Casimir bounds for spins 3/2 on a pair of butterflies sharing a wing tip

All 7 sites have spin s = 3/2. H = Σ J Sᵢ·Sⱼ over 10 bonds:
J = 1 on 1–2, 1–3, 1–4, 2–3, 2–4, 4–5, 4–6, 5–6, 5–7, 6–7
Bound E₀, the lowest of its 16,384 energies, by splitting H into solvable pieces.

Bounds are rounded outwards (lower ones down, upper ones up). Gaps, the slack and its shares come from the printed numbers.

If H is a sum of pieces, E₀ is at least the sum of their lowest eigenvalues. S(A) sums the spins on the sites A, so S(A)² = Σ s(s+1) + 2Σ Sᵢ·Sⱼ. Two such spins of sizes a and b, coupled to c (written a ⊗ b → c), have S(A)·S(B) = [c(c+1) − a(a+1) − b(b+1)]/2. Images are under the 8 symmetries generated by (5 6), (1 2) and (1 5)(2 6)(3 7).

Minimizing each bond, E₀ ≥ −10×(3/2)×(3/2 + 1) = −37.5. That would need S₄·S(1,2,5,6) = −4×3.75 = −15, below its minimum −10.5.

A star is a site with some of its neighbours. A linear program shares the couplings among stars:
  0.5 S₄·S(1,2,5,6) ≥ −0.5×(3/2)×(6 + 1) = −5.25
  0.5 S₁·S(2,3,4) ≥ −0.5×(3/2)×(9/2 + 1) = −4.125; likewise S₂·S(1,3,4), S₅·S(4,6,7) and S₆·S(4,5,7)
  0.5 S₃·S(1,2) ≥ −0.5×(3/2)×(3 + 1) = −3; likewise S₇·S(5,6)
Pairs in several pieces get their full J: 2×0.5 = 1 on 1–2, 1–3, 1–4 (and pairs equivalent by symmetry). So E₀ ≥ −5.25 − 4×4.125 − 2×3 = −27.75. No weights do better: ⟨Sᵢ·Sⱼ⟩ = −2.625 on 1–2, 1–4, 2–4, 4–5, 4–6, 5–6; −3 on 1–3, 2–3, 5–7, 6–7 obeys all such inequalities at this energy. But it makes S(1,2,3)² = 11.25 + 2×(−2.625 − 2×3) = −6, below its minimum 0.75.

Adding triangles:
  S₄·S(1,2,5,6) ≥ −(3/2)×(6 + 1) = −10.5
  0.5 S(1,2,3)² ≥ 0.5×(1/2)×(3/2) = 0.375; likewise S(5,6,7)²
Subtract the squares' s(s+1) terms, 3×3.75 = 11.25. So E₀ ≥ −10.5 + 2×0.375 − 11.25 = −21. Bicliques such as S(1,2)·S(3,4) gain nothing.

S(A)², S(B)² and S(A)·S(B) commute, so mixed pieces are solvable too, bonded or not:
  (1/9) S(1,2)·S(3,4,7) + (11/108) S(1,2)² is least at 3 ⊗ 9/2 → 3/2: (1/9)×(−33/2) + (11/108)×12 = −11/18 [2 images]
  −(1/9) S(1,2)·S(5,6,7) + (1/108) S(1,2)² + (1/9) S(5,6,7)² is least at 3 ⊗ 3/2 → 9/2: −(1/9)×(9/2) + (1/108)×12 + (1/9)×(15/4) = 1/36 [2 images]
  (8/9) S₄·S(1,2,5,6) + (1/9) S(1,2,5,6)² is least at 3/2 ⊗ 6 → 9/2: (8/9)×(−21/2) + (1/9)×42 = −14/3
  (2/3) S₃·S(1,2) + (1/6) S(1,2)² is least at 3/2 ⊗ 3 → 3/2: (2/3)×(−6) + (1/6)×12 = −2 [2 images]
Pairs in several pieces get their full J: 1/3 + 2×2/9 + 11/54 + 1/54 = 1 on 1–2; 2/3 + 2/9 + 1/9 = 1 on 1–3; 8/9 + 1/9 = 1 on 1–4; 2/9 − 2×1/9 = 0 on 1–5; 1/9 − 1/9 = 0 on 1–7 (and pairs equivalent by symmetry). Subtract the squares' s(s+1) terms, (20/9)×(15/4) = 25/3. So E₀ ≥ −2×11/18 + 2×1/36 − 14/3 − 2×2 − 25/3 = −109/6.

Any state's mean energy bounds E₀ from above. A collinear state with 3, 4, 7 down frustrates 1–2, 5–6 and gives −8×2.25 + 2×2.25 = −13.5. In a coupled state Sᵢ acts as gᵢS(A) (projection theorem), with g = 1 at first. Joining A to B adds the energy K times the product S(A)·S(B), where K = Σ J gᵢgⱼ over the bonds between them:
  Align S(1,2) to 3: g = 1/2, inner bonds 1×2.25 = 2.25.
  Align S(5,6) to 3: g = 1/2, inner bonds 1×2.25 = 2.25.
  S(1,2) with S₃, 3 ⊗ 3/2 → 3/2: product (3.75 − 12 − 3.75)/2 = −6, K = 2×1×(1/2) = 1, energy −6; g scales by (12 − 6)/3.75 = 8/5 and −3/5.
  S(5,6) with S₇, 3 ⊗ 3/2 → 3/2: product (3.75 − 12 − 3.75)/2 = −6, K = 2×1×(1/2) = 1, energy −6; g scales by (12 − 6)/3.75 = 8/5 and −3/5.
  S(1,2,3) with S(5,6,7), 3/2 ⊗ 3/2 → 3: product (12 − 3.75 − 3.75)/2 = 2.25, K = 0, energy 0; g scales by 1/2 and 1/2.
  S(1,2,3,5,6,7) with S₄, 3 ⊗ 3/2 → 3/2: product (3.75 − 12 − 3.75)/2 = −6, K = 4×1×(2/5) = 1.6, energy −9.6.
So E₀ ≤ 2×2.25 − 2×6 − 9.6 = −17.1, with S = 3/2.

method | certified E₀ | relative gap to −17.485
10 bonds | ≥ −37.500 | 114%
+ 29 stars | ≥ −27.750 | 59%
+ 4 triangles | ≥ −21.000 | 20%
+ 2 bicliques | ≥ −21.000 | 20%
7 pieces as above | ≥ −18.167 | 3.9%
SDP, ⟨O†O⟩ ≥ 0 for O linear in the spins (7 moments, <0.1 s) | ≥ −22.501 | 29%
SDP, O quadratic (61 moments, <0.1 s) | ≥ −17.758 | 1.6%
collinear | ≤ −13.500 | 23%
coupled | ≤ −17.100 | 2.2%
diagonalization (blocks ≤ 426, 0.1 s) | −17.486 to −17.485 | 0

Uncertified ⟨Sᵢ·Sⱼ⟩, averaged over images, in the ground state (coupled state in brackets): 2.25 (2.25) on 1–2, −2.95 (−3.00) on 1–3, −2.55 (−2.40) on 1–4. The last split's slack, −17.485 + 18.167 = 0.682, divides among its pieces by how far their means in that state (from unrounded correlations) exceed their minima:
piece | mean | minimum | share with images
(1/9) S(1,2)·S(3,4,7) + (11/108) S(1,2)² | −0.411 | −11/18 | 59%
−(1/9) S(1,2)·S(5,6,7) + (1/108) S(1,2)² + (1/9) S(5,6,7)² | 0.096 | 1/36 | 20%
(2/3) S₃·S(1,2) + (1/6) S(1,2)² | −1.933 | −2 | 20%
(8/9) S₄·S(1,2,5,6) + (1/9) S(1,2,5,6)² | −4.6582 | −14/3 | 1%

Diagonalization finds S = 3/2 for the ground state. It puts other total spins, led by 1/2, above −17.392, so at least 0.093 higher.